Lower bounds from smaller clusters, for charges (+3, +3, −2, −4) of masses (10, 5, 1, 1)

Four point charges move in continuous three-dimensional space, with H = Σ pᵢ²/2mᵢ + Σᵢ<ⱼ qᵢqⱼ/rᵢⱼ and ħ = 1. Particles 1 to 4 have charges +3, +3, −2, −4 and masses 10, 5, 1, 1. E is the bottom of the spectrum, at zero total momentum. Labels such as 13 name groups of particles. Bound E by splitting H.

Bounds are rounded outwards (lower ones down, upper ones up). Gaps, and percentages of them, come from the printed numbers.

If H is split into pieces, E is at least the sum of their ground energies. An attraction −g/r with kinetic energy νk²/2, where the momentum k is conjugate to the separation, has the ground energy −g²/(2ν). An isolated pair has ν = 1/mᵢ + 1/mⱼ:
attracting pairs | g | ν | energy alone
13 | 6 | 1.1 | −16.36
14 | 12 | 1.1 | −65.45
23 | 6 | 1.2 | −15
24 | 12 | 1.2 | −60

Drop the repulsions (12, 34) and divide each particle's kinetic energy equally among its attractions. Rounded down, the pairs get ν₁₃ = ν₁₄ = 0.55; ν₂₃ = ν₂₄ = 0.6, so E ≥ −½[36/0.55 + 144/0.55 + 36/0.6 + 144/0.6] ≥ −313.64. Better, particle 1 gives all to 14; 2 gives all to 24; 3 gives 0.5 to 13 and 0.5 to 23; 4 gives 0.55 to 14 and 0.45 to 24. Then ν₁₃ = ν₂₃ = 0.5; ν₁₄ = ν₂₄ = 0.65, and E ≥ −½[2 × 36/0.5 + 2 × 144/0.65] ≥ −293.54.

At zero total momentum p₁ can be eliminated, and any combination Σcₙpₙ with cⱼ − cᵢ = 1 (and c₁ = 0) is conjugate to the separation of i and j. A semidefinite program picks
k₁₃ = 0.146p₂ + p₃ + 0.079p₄, ν₁₃ = 0.629
k₁₄ = 0.362p₂ + 0.191p₃ + p₄, ν₁₄ = 0.811
k₂₃ = −0.192p₂ + 0.808p₃ − 0.067p₄, ν₂₃ = 0.647
k₂₄ = −0.427p₂ − 0.143p₃ + 0.573p₄, ν₂₄ = 0.856
To three decimals, Σνk² is 0.3p₂² + 1.098p₃² + 1.099p₄² + 0.2p₂·p₃ + 0.199p₂·p₄ + 0.199p₃·p₄, and twice the kinetic energy is 0.3p₂² + 1.1p₃² + 1.1p₄² + 0.2p₂·p₃ + 0.2p₂·p₄ + 0.2p₃·p₄. Unrounded, the latter minus the former is positive semidefinite. So E ≥ −½[36/0.629 + 144/0.811 + 36/0.647 + 144/0.856] ≥ −229.33.

A triple can also keep part of a repulsion. Each takes a positive part of the kinetic form, which fixes its three ν (rounded here, with their shares of the isolated values; the rest of each is spent in triples that lack that pair). Its energy is at least inf (hφ)/φ for its Hamiltonian h and any φ > 0 (Barta). Here log φ is a polynomial of 255 terms in compactified distances, and Bernstein expansions verify the infimum. With optimized shares:
134: potential −5.1/r₁₃ − 3.12/r₁₄ + 4.16/r₃₄, with ν₁₃ = 0.5983 (54%), ν₁₄ = 0.2481 (23%), ν₃₄ = 0.3629 (18%). Its pair 13 alone would have −21.74, and the triple is above −21.919.
234: potential −5.04/r₂₃ − 2.88/r₂₄ + 3.84/r₃₄, with ν₂₃ = 0.6564 (55%), ν₂₄ = 0.2558 (21%), ν₃₄ = 0.2783 (14%). Its pair 23 alone would have −19.35, and the triple is above −19.510.
123: potential −0.9/r₁₃ − 0.96/r₂₃ + 0.36/r₁₂, with ν₁₃ = 0.2150 (20%), ν₂₃ = 0.2303 (19%), ν₁₂ = 0.0009 (0.30%). Its pair 23 alone would have −2.001, and the triple is above −4.079.
124: potential −8.88/r₁₄ − 9.12/r₂₄ + 8.64/r₁₂, with ν₁₄ = 0.8267 (75%), ν₂₄ = 0.8986 (75%), ν₁₂ = 0.0494 (16%). Its pair 14 alone would have −47.69, and the triple is above −55.499.
So E ≥ −21.919 − 19.510 − 4.079 − 55.499 ≥ −101.01.

From above, 200 correlated Gaussians give E ≤ −91.92, in ball arithmetic. Relative to that energy:
pieces | E ≥ | gap | seconds
pairs, equal shares | −313.64 | 241% | –
pairs, tuned shares | −293.54 | 219% | –
pairs, mixed momenta | −229.33 | 149% | 0.04
triples | −101.01 | 9.9% | 110
Thus −101.01 ≤ E ≤ −91.92, from the row for triples. Triples close 93% of the gap that pairs leave.

The rest is uncertified. The triples' own trial energies add up to −100.45, so up to about 6.2% of their gap comes from bounding them, and the rest from the splitting. With the repulsions dropped, the best triples would give about −220. In the Gaussian state the repulsion is 48.9 (12) and 27.4 (34), or 56% of the pairs' gap of 137.41. Each triple's mean in that state exceeds its bound. The last column is the loss, relative to |E|, of the best splitting without that triple and its copies.
triple | mean | excess, over all copies | loss without it
134 | −18.769 | 3.150 | 11%
234 | −16.359 | 3.151 | 11%
123 | −3.284 | 0.795 | under 0.5%
124 | −53.513 | 1.986 | 77%

The relaxations' optimal ⟨1/r⟩, beside the Gaussian state's:
pairs | coupling | pairs' optimum | triples' optimum | Gaussians
12 | +9 | dropped | 4.8 | 5.43
13 | −6 | 9.54 | 5.2 | 4.06
14 | −12 | 14.8 | 9.0 | 9.48
23 | −6 | 9.27 | 5.2 | 4.09
24 | −12 | 14.0 | 7.9 | 8.11
34 | +8 | dropped | 2.8 | 3.42